The order of the low levels of Li₂H⁵⁺ (isosceles triangle with apex angle 90°, R = 1 bohr)

Two electrons move in the continuum around fixed nuclei: Li(1) and Li(2) are each a distance R from H, at an angle of 90°, where R = 1. In atomic units Ĥ = h₁ + h₂ + 1/r₁₂, with h = −∇²/2 − 3/r_Li(1) − 1/r_H − 3/r_Li(2). Energies omit the nuclear repulsion, 2·3/1 + 9/1.4142 ≈ 12.364. The point group is C2v, with Li(1) at (0, 0.71, −0.10), H at (0, 0, 0.61) and Li(2) at (0, −0.71, −0.10). Levels are numbered 1¹A₁, 2¹A₁, … in each sector. How much of their order can be proved?

Bounds are rounded outwards (lower ones down, upper ones up). Gaps come from the printed numbers.

The states of h below −1.19 are counted by the eigenvalues above 1 of its Birman–Schwinger kernel. Expanding that in 1950 Sturmians, with a bound on the rest, shows that eigenvalue number 30 is at most 0.974, so there are only 29: 12×a₁ + 7×b₂ + 7×b₁ + 3×a₂. Gaussian orbitals |i⟩ approximate those, and 3×a₁ + 2×b₂ + a₂ + b₁ more allow for correlation. Bounds on their residuals prove h ≥ Σ eᵢ|i⟩⟨i| − 1.19(1 − P), where P projects on all 36. These are the main ones used below, with their radius about the centre of charge, their mean inverse distance from each kind of centre (which shows where they sit) and their e:

orbital | √⟨r²⟩ | ⟨1/r_Li(1)⟩ | ⟨1/r_H⟩ | e
1a₁ | 0.797 | 1.79 | 1.19 | −8.109
1b₂ | 0.897 | 1.99 | 0.99 | −7.205
2a₁ | 1.10 | 1.00 | 1.65 | −4.426
1b₁ | 1.24 | 0.88 | 0.89 | −3.928
3a₁ | 1.3 | 1.08 | 0.83 | −3.493
4a₁ | 1.8 | 0.74 | 0.66 | −3.179
2b₂ | 1.7 | 0.77 | 0.78 | −2.836
1a₂ | 1.7 | 0.76 | 0.66 | −2.712
3b₂ | 2.0 | 0.72 | 0.56 | −2.689

Without repulsion a configuration has its bare energy, the sum of its e. A state with an electron outside P is only known to lie above −8.109 − 1.19 = −9.299, a ceiling on every bound from these orbitals. Bazley's projection restores part of the repulsion: by Cauchy–Schwarz, 1/r₁₂ is at least the operator that is (Q r₁₂ Q)⁻¹ on a set Q of configurations and 0 elsewhere, so that replacement lowers every level. Here Q holds all 1296 products, and the true Ĥ in the same space gives upper bounds (27 s). Each gap is relative to the level's distance below the one-electron ion at −8.105.

level | leading configuration (uncertified) | its bare energy | lower | upper | gap
1¹A₁ | (1a₁)² 92% | −8.109 − 8.109 = −16.218 | −15.098 | −15.047 | 0.73%
1³B₂ | 1a₁ 1b₂ over 99% | −8.109 − 7.205 = −15.314 | −14.565 | −14.546 | 0.29%
1¹B₂ | 1a₁ 1b₂ 97% | −8.109 − 7.205 = −15.314 | −13.715 | −13.534 | 3.3%
2¹A₁ | (1b₂)² 89% | −7.205 − 7.205 = −14.410 | −13.142 | −13.000 | 2.9%
1³A₁ | 1a₁ 2a₁ 99% | −8.109 − 4.426 = −12.535 | −11.727 | −11.701 | 0.72%
3¹A₁ | 1a₁ 2a₁ 94% | −8.109 − 4.426 = −12.535 | −11.563 | −11.485 | 2.3%
1³B₁ | 1a₁ 1b₁ 98% | −8.109 − 3.928 = −12.037 | −11.278 | −11.256 | 0.70%
1¹B₁ | 1a₁ 1b₁ 97% | −8.109 − 3.928 = −12.037 | −11.175 | −11.127 | 1.6%
2³B₂ | 1b₂ 2a₁ 97% | −7.205 − 4.426 = −11.631 | −10.842 | −10.813 | 1.1%
2³A₁ | 1a₁ 3a₁ 95% | −8.109 − 3.493 = −11.602 | −10.823 | −10.773 | 1.9%
2¹B₂ | 1b₂ 2a₁ 85% | −7.205 − 4.426 = −11.631 | −10.791 | −10.746 | 1.7%
4¹A₁ | 1a₁ 4a₁ 90% | −8.109 − 3.179 = −11.288 | −10.699 | −10.599 | 4.0%
3³A₁ | 1a₁ 4a₁ 96% | −8.109 − 3.179 = −11.288 | −10.688 | −10.672 | 0.62%
5¹A₁ | 1a₁ 3a₁ 87% | −8.109 − 3.493 = −11.602 | −10.631 | −10.561 | 2.9%
1¹A₂ | 1b₂ 1b₁ 70% | −7.205 − 3.928 = −11.133 | −10.427 | −10.407 | 0.87%
1³A₂ | 1b₂ 1b₁ 83% | −7.205 − 3.928 = −11.133 | −10.407 | −10.385 | 0.96%
3³B₂ | 1a₁ 2b₂ 69% | −8.109 − 2.836 = −10.945 | −10.339 | −10.316 | 1.0%
3¹B₂ | 1a₁ 3b₂ 47% | −8.109 − 2.689 = −10.798 | −10.302 | −10.262 | 1.9%
4³B₂ | 1a₁ 3b₂ 70% | −8.109 − 2.689 = −10.798 | −10.214 | −10.183 | 1.5%
4¹B₂ | 1a₁ 2b₂ 44% | −8.109 − 2.836 = −10.945 | −10.170 | −10.103 | 3.4%
2³A₂ | 1a₁ 1a₂ 81% | −8.109 − 2.712 = −10.821 | −10.143 | −10.107 | 1.8%
2¹A₂ | 1a₁ 1a₂ 66% | −8.109 − 2.712 = −10.821 | −10.064 | −9.993 | 3.8%

The same calculation puts every other level at −9.939 or above, so exactly 12·1 + 10·3 = 42 states lie lower, counting each level's spin and spatial degeneracy. The proved order is 1¹A₁ < 1³B₂ < 1¹B₂ < 2¹A₁ < 1³A₁ < 3¹A₁ < 1³B₁ < 1¹B₁ < {2³B₂, 2³A₁, 2¹B₂} < {4¹A₁, 3³A₁, 5¹A₁} < {1¹A₂, 1³A₂} < 3³B₂ < 3¹B₂ < 4³B₂ < {4¹B₂, 2³A₂} < 2¹A₂, with chains of overlapping enclosures in braces. Within braces, 2³B₂ lies below 2¹B₂; 3³A₁ lies below 5¹A₁. Repulsion puts 3³A₁ below 5¹A₁, although 1a₁ 4a₁ starts 0.314 above 1a₁ 3a₁.

Separate Temple–Lehmann bounds with correlated Gaussians narrow 1¹A₁ to [−15.0509451, −15.0509154], 1³B₂ to [−14.54697075, −14.54696399] and 1¹B₂ to [−13.5509140, −13.5508943].

Where one configuration makes up at least half of both a triplet and a singlet of the same symmetry, the best of these enclosures test Hund's rule. The means are those of the pure configuration in each spin:

configuration | levels | ⟨r₁₂⟩ | ⟨1/r₁₂⟩ | singlet − triplet | lower level
1a₁ 1b₂ | 1³B₂, 1¹B₂ | 1.44, 0.716 | 0.768, 1.90 | [0.99604999, 0.99607645] | triplet
1a₁ 2a₁ | 1³A₁, 3¹A₁ | 1.35, 1.19 | 0.854, 1.11 | [0.138, 0.242] | triplet
1a₁ 1b₁ | 1³B₁, 1¹B₁ | 1.44, 1.30 | 0.806, 0.980 | [0.081, 0.151] | triplet
1b₂ 2a₁ | 2³B₂, 2¹B₂ | 1.38, 1.30 | 0.842, 1.00 | [0.022, 0.096] | triplet
1a₁ 3a₁ | 2³A₁, 5¹A₁ | 1.39, 1.32 | 0.857, 1.08 | [0.142, 0.262] | triplet
1a₁ 4a₁ | 3³A₁, 4¹A₁ | 1.82, 1.79 | 0.636, 0.743 | [−0.027, 0.089] | undecided
1b₂ 1b₁ | 1³A₂, 1¹A₂ | 1.44, 1.42 | 0.812, 0.891 | [−0.042, 0.000] | undecided
1a₁ 1a₂ | 2³A₂, 2¹A₂ | 1.72, 1.70 | 0.697, 0.765 | [0.043, 0.150] | triplet